46 particles with the image-screened repulsion 1/r − 1/√(r² + 1) in a periodic 2D cell

46 identical classical particles lie in a periodic cell of area 46, which is a square. They and their images interact by v(r) = 1/r − 1/√(r² + 1). Enclose e₀, the least value of the energy per particle e.

Bounds, including those on the frustration, are rounded outwards (lower ones down, upper ones up). Gaps come from the printed bounds.

The edges are 6.782, 6.782, and the wave exp(2πik·x) with indices (n₁ n₂) has k² = q/46, where q = n₁² + n₂². Take Ewald's split v = s + w with s = ∫ exp(−τr²) (1 − exp(−τ)) dτ/√(πτ) over τ > π, and let a hat denote the Fourier transform. Then e = b + ½ Σ s(r) + ½ Σ m ŵ(k). The first sum is over a particle's partners and images, averaged over particles, and the second over k ≠ 0, with m = |Σ exp(2πik·x)|²/2116. The constant is b = [ŵ(0) − w(0)]/2 = 1.64042. Both sums are nonnegative, so e₀ ≥ 1.6404.

A Bravais lattice fits if its reciprocal basis has integer indices with determinant ±46. The best found are:
basis | q | first three r (partners) | ½ Σ s | ½ Σ m ŵ | e, at most
(1 7) (6 −4) | 50, 52 | 1.043 (2), 1.063 (2), 1.123 (2) | 0.01971 | 0.01852 | 1.67865
(6 2) (5 −6) | 40, 61 | 0.933 (2), 1.152 (2), 1.189 (2) | 0.0260 | 0.0242 | 1.6907
(5 4) (4 −6) | 41, 52 | 0.944 (2), 1.063 (2), 1.359 (2) | 0.02628 | 0.02446 | 1.6912
(2 −6) (7 2) | 40, 53 | 0.933 (2), 1.073 (2), 1.391 (2) | 0.0274 | 0.0254 | 1.6933
None of 304 numerical descents beats the first.

Following Delsarte and Yudin, move a function g(x) = Σ g_k cos(2πk·x)/46 from the first sum to the second. Both stay nonnegative if g lies below s summed over images and g_k ≥ −ŵ(k), and the bound rises by [g₀ − g(0)]/2. Linear programs find g, and Taylor bounds on boxes prove the inequality. Gaps are relative to the 0.0382 between b and the upper bound. Unused waves have g_k = 0, so their ½ Σ m ŵ is dropped, which is listed for the best trial on the same scale. The relaxed (dual) optimum can give an unused wave an impossible m ≤ −0.002, and the first with k² < 5.5 is named.
q up to | waves | lower bound | gap | dropped | violated | seconds
13 | 44 | 1.6434 | 92% | 48% | m(4 0) = −0.21 | 0.1
29 | 96 | 1.6559 | 60% | 48% | m(4 4) = −0.41 | 0.1
50 | 160 | 1.6593 | 51% | 28% | m(8 1) = −0.10 | 0.2
101 | 324 | 1.67783 | 2.1% | under 0.1% | m(10 2) = −0.22 | 0.6 (second of two passes)
153 | 488 | 1.67819 | 1.2% | under 0.1% | m(10 8) = −0.031 | 1.5
229 | 724 | 1.67820 | 1.2% | under 0.1% | m(13 8) = −0.016 | 0.9
So 1.67820 ≤ e₀ ≤ 1.67865.

Some waves of the best certificate, with m averaged over those related by symmetry (uncertified; 0 means zero within the solvers' tolerance):
indices | number | q | k | ŵ | ŵ + g_k | m, relaxed | m, trial
(1 0) | 4 | 1 | 0.147 | 2.15 | 2.21 | 0 | 0
(1 1) | 4 | 2 | 0.209 | 1.60 | 1.65 | 0 | 0
(2 0) | 4 | 4 | 0.295 | 1.04 | 1.08 | 0 | 0
(5 3) | 8 | 34 | 0.860 | 0.0325 | 0.0174 | 0 | 0
(6 0) | 4 | 36 | 0.885 | 0.0270 | 0.0123 | 0 | 0
(6 1) | 8 | 37 | 0.897 | 0.0247 | 0.0104 | 0 | 0
(6 2) | 8 | 40 | 0.933 | 0.0188 | 0.00618 | 0 | 0
(5 4) | 8 | 41 | 0.944 | 0.0172 | 0.00490 | 0 | 0
(6 3) | 8 | 45 | 0.989 | 0.0121 | 0.0020 | 0 | 0
(7 0) | 4 | 49 | 1.032 | 0.00857 | 5.6×10⁻⁵ | 0 | 0
(5 5) | 4 | 50 | 1.043 | 0.00787 | 0 | 0.19 | 0
(7 1) | 8 | 50 | 1.043 | 0.00787 | 0 | 0.061 | 0.25
(6 4) | 8 | 52 | 1.063 | 0.00664 | 0 | 0.13 | 0.25
(7 2) | 8 | 53 | 1.073 | 0.00610 | 0 | 0.35 | 0
(7 3) | 8 | 58 | 1.123 | 0.00400 | 0 | 0.024 | 0.25
(6 5) | 8 | 61 | 1.152 | 0.00312 | 0 | 0.063 | 0
(8 0) | 4 | 64 | 1.180 | 0.00244 | 0 | 0.078 | 0
(7 4) | 8 | 65 | 1.189 | 0.00224 | 0.00046 | 0 | 0
(8 1) | 8 | 65 | 1.189 | 0.00224 | 0.00014 | 0 | 0
(8 2) | 8 | 68 | 1.216 | 0.00176 | 0.00053 | 0 | 0
(12 8) | 8 | 208 | 2.126 | 4.37×10⁻⁸ | 1.9×10⁻⁵ | 0 | 0.25
Over all waves, and from unrounded values, the trial's ½ Σ (ŵ + g_k) m is 6% of the gap, with 4% from (12 8), and its pairs' s − g is the rest.

The infinite triangular crystal has e = 1.677798. This cell provably frustrates it, by between 0.00040 and 0.00086 per particle.